Density-matrix conditions for a 12-site piece of the triangular lattice in the Hubbard model

The sites, with one orbital each, lie on a triangular grid:

 1   2       3   4
   5   6   7       8
 9  10      11  12

The 16 nearest-neighbour bonds are 1–2, 3–4, 5–6–7, 9–10, 11–12, 1–5, 2–5, 2–6, 3–7, 4–8, 5–9, 5–10, 6–10, 7–11 and 8–12. The Hamiltonian is H = −t Σ hᵢⱼ + U Σ nᵢ↑nᵢ↓, where hᵢⱼ = Σσ (c†ᵢσ cⱼσ + h.c.) hops along a bond. Here t = 1 and U = 8, so energies are in units of t.

We bound E₀, the lowest energy of this finite lattice model with 12 electrons and any spin, by minimizing ⟨H⟩ under conditions that every two-electron density matrix obeys. The dual solutions are verified in interval arithmetic.

Bounds are rounded outwards (lower ones down, upper ones up). Gaps, gains and their percentages come from the printed numbers.

The one-electron levels are −3.298, −2.034, −1.160, −1 (twice), −0.083, 1 (three times), 1.538, 1.770 and 2.267, so 12 free electrons close a shell below a gap of 1.083. The best determinant found, which breaks spin symmetry with |n↑ − n↓| up to 0.94, gives E₀ ≤ −3.424 and a Lanczos vector of spin 0 over 853,776 determinants gives E₀ ≤ −4.456, a correlation energy of 1.032.

Averaged over spin rotations and the four permutations of the sites that preserve H, the one- and two-electron density matrices have 1974 distinct entries, which fix ⟨H⟩ and are tied by ⟨Σnᵢ⟩ = 12 and ⟨c†c(Σnᵢ − 12)⟩ = 0. Condition D asks for ⟨A†A⟩ ≥ 0 for every combination A of products cc, which gives blocks of 78 singlet and 66 triplet pairs. Alone, it lets all 66 electron pairs take the ground state of two electrons with the one-body terms divided by 11. That energy is at least −0.4987 for a singlet and −0.4847 for a triplet, so E₀ ≥ 66×(−0.4987) = −32.9142. This puts 10.18 electrons in one orbital.

Q does the same for c†c†, and G for c†c less a constant, with 144 charge and 144 spin operators. T1 and T2 ask for ⟨A†A + AA†⟩ ≥ 0 with A made of ccc or of c†cc, in which three-electron terms cancel. Here their terms lie on at most two sites or on one of the 24 connected triples. Symmetry splits the blocks further.

conditions | largest block | seconds | E₀ ≥ | gap/correlation energy
DQ | 42 | 3.0 | −9.743 | 512%
DG | 72 | 6.1 | −5.662 | 117%
DQG | 72 | 7.0 | −5.509 | 102%
DQG + T1 | 89 | 8.0 | −5.071 | 60%
DQG + T2 terms within a bond | 72 | 6.3 | −5.377 | 89%
DQG + T2 terms on any two sites | 200 | 9.7 | −4.863 | 39%
DQG + T1 + T2 | 275 | 20 | −4.721 | 26%

The optima found violate the missing conditions by these lowest eigenvalues, for A with a unit vector of coefficients over distinct products of spin orbitals.

optimum | Q (singlet, triplet) | G (charge, spin) | T1 (spin ½, 3/2) | T2 (spin ½, 3/2)
D | −4.6, −4.6 | −15, −51 | −4.3, −3.6 | −32, −31
DQ | imposed | −1.3, −1.3 | −0.20, −0.12 | −1.3, −1.2
DG | −0.13, −0.030 | imposed | −0.12, −0.043 | −0.18, −0.091
DQG | imposed | imposed | −0.13, −0.042 | −0.16, −0.10
DQG + T1 | imposed | imposed | imposed | −0.069, −0.073

A most violated T2 operator at the DQG optimum has 0.3%, 71.3% and 28.4% of its weight on one, two and three sites. Of the 0.788 that T1 and T2 gain together, T1 alone brings 56% and T2 within bonds 17%. Taking one block out of DQG lowers its unrounded bound by 0.465 for G's spin block, 0.205 for G's charge block, 0.137 for Q's singlets, 0.128 for D's singlets and 0.004 for Q's triplets, and by under 0.001 for D's triplets. Some of the uncertified optimal moments compare with the symmetry-averaged trial state's as follows.

moment | DQ | DQG | all five | trial state
⟨n₁⟩ | 1.000 | 1.000 | 0.996 | 0.991
⟨n₂⟩ | 0.994 | 0.997 | 1.002 | 1.006
⟨n₃⟩ | 1.005 | 1.003 | 1.001 | 1.000
⟨n₄⟩ | 1.004 | 1.003 | 1.001 | 1.000
⟨n₅⟩ | 0.977 | 0.981 | 1.007 | 1.024
⟨n₁↑n₁↓⟩ | 0.031 | 0.036 | 0.035 | 0.032
⟨n₂↑n₂↓⟩ | 0.031 | 0.043 | 0.044 | 0.041
⟨n₃↑n₃↓⟩ | 0.034 | 0.040 | 0.041 | 0.039
⟨n₄↑n₄↓⟩ | 0.034 | 0.042 | 0.041 | 0.039
⟨n₅↑n₅↓⟩ | 0.028 | 0.046 | 0.059 | 0.059
⟨h₁₂⟩ | 0.788 | 0.602 | 0.570 | 0.613
⟨h₁₅⟩ | 0.897 | 0.591 | 0.618 | 0.609
⟨h₂₅⟩ | 0.543 | 0.467 | 0.255 | 0.083
⟨h₂₆⟩ | 0.845 | 0.593 | 0.616 | 0.591
⟨h₃₄⟩ | 1.041 | 0.719 | 0.691 | 0.660
⟨S₁·S₂⟩ | −0.671 | −0.282 | −0.330 | −0.426
⟨S₁·S₅⟩ | −0.892 | −0.275 | −0.356 | −0.407
⟨S₂·S₅⟩ | −0.323 | −0.096 | 0.030 | 0.173
⟨S₂·S₆⟩ | −0.761 | −0.221 | −0.337 | −0.376
natural occupation 5 | 1.742 | 1.441 | 1.401 | 1.375
natural occupation 6 | 1.633 | 1.221 | 1.188 | 1.200
natural occupation 7 | 0.304 | 0.607 | 0.675 | 0.777
natural occupation 8 | 0.282 | 0.570 | 0.638 | 0.625

As the electron number N varies, the first three rungs give these lower bounds.

N | best determinant | trial spin | E₀ ≤ | DQ | DG | DQG | last gap/correlation energy
8 | −8.286 | 1 | −10.324 | −13.422 | −11.522 | −11.332 | 49%
9 | −7.432 | 1/2 | −9.712 | −13.764 | −11.245 | −10.980 | 56%
10 | −6.479 | 0 | −8.666 | −13.635 | −10.448 | −10.146 | 68%
11 | −5.464 | 1/2 | −7.036 | −12.506 | −8.748 | −8.539 | 96%
12 | −3.424 | 0 | −4.456 | −9.743 | −5.662 | −5.509 | 102%
13 | 2.971 | 1/2 | 1.685 | −3.828 | −1.291 | −0.093 | 138%
14 | 9.940 | 0 | 8.310 | 3.717 | 3.922 | 6.647 | 102%